Delsarte–Yudin bounds for 26 particles on the sphere S⁴ with the flat-topped repulsion exp(−(r/1.5)⁴)

N = 26 classical particles lie on the unit sphere in ℝ⁵, and r is the chord between two. The energy E sums exp(−(r/1.5)⁴) over all 325 pairs, and E₀ is its minimum. Particles may coincide.

Bounds, including those on the energy's second difference in N, are rounded outwards (lower ones down, upper ones up). Gaps and the slack on the trial come from the printed bounds, and shares of the slack are rounded so that they add up.

Write exp(−(r/1.5)⁴) as f(t), with t = x·y = 1 − r²/2. The zonal polynomials of S⁴ are P₁ = t, P₂ = (5t² − 1)/4, P₃ = (7t³ − 3t)/4, P₄ = (21t⁴ − 14t² + 1)/8, P₅ = (33t⁵ − 30t³ + 5t)/8, … By the addition theorem, each structure factor S_k = 1 + (1/13) Σ_pairs P_k(t) is a sum of squares. For h = Σ c_k P_k,
E = 338 c₀ − 13 h(1) + Σ_pairs (f − h) + 13 Σ_(k≥1) c_k S_k,
so E₀ ≥ 338 c₀ − 13 h(1) if h ≤ f and c₁, c₂, … ≥ 0. Numerically f = 0.482 + 0.609 P₁ + 0.0842 P₂ − 0.138 P₃ − 0.0506 P₄ + 0.00762 P₅ + 0.00629 P₆ + … The negative P₃ term rules out h = f.

Linear programs find h, and interval arithmetic proves h ≤ f. The dual optimum (uncertified) gives a particle w partners at each contact point t, and its first negative S_k shows the least degree worth trying next.
degree | t (w) with w ≥ 0.01 | f(t) | lower bound | next S_k ≤ −0.002 (k ≤ 20) | seconds
1 | −0.261 (20.6), 1 (4.4) | 0.285, 1 | 133.264 | – | 0.02

The best of 300 descents puts the particles on 5 sites, to within r = 0.02: 1 site holding 6 and 4 sites holding 5. Pairs of sites lie at t = −0.281 (×4), −0.228 (×6). Its S_k start 0.0053, 1.7, 8.6, 5.7, 3.2, 5.8. Its verified energy gives 133.264 ≤ E₀ ≤ 133.377. Random positions average 156.54, so the correlation energy (the amount that the upper bound saves) is 23.16. Relative to the correlation energy, the gap is 0.49% at degree 1.

A short certificate is exactly
h = 0.43269 + 0.5673 P₁,
with h ≤ f proved on 10 subintervals. It has h(1) = 0.99999 against f(1) = 1, so E₀ ≥ 133.249. Its slack on the trial is 0.128. From unrounded values, S₁ supplies 30.5% of that. The table shares out the rest, assigning the trial's pairs to the nearest local minimum of f − h.
t | P₁ | f | h | pairs | share of slack
−0.261 | −0.261 | 0.28468 | 0.28462 | 270 | 69.1%
1 | 1 | 1.00000 | 0.99999 | 55 | 0.4%

The same h gives E₀ ≥ 0.216345N² − 0.499995N for every N.
N | lower | trial's sites × occupancy | upper
24 | 112.614 | 4×5 + 1×4 | 112.717
25 | 122.7157 | 5×5 | 122.7402
26 | 133.249 | 1×6 + 4×5 | 133.377
27 | 144.215 | 2×6 + 3×5 | 144.386
28 | 155.614 | 3×6 + 2×5 | 155.777
With the best bounds for 26, this puts E₀(27) − 2E₀(26) + E₀(25) between 0.17 and 0.60.

Must particles come close? If all pairs have r ≥ r₀, h ≤ f is only needed there, and degree 20 gives E ≥ 133.271 for r₀ = 0.02, E ≥ 133.304 for r₀ = 0.05 and E ≥ 133.424 for r₀ = 0.1. The last exceeds the upper bound, so every ground state has a pair with r < 0.1.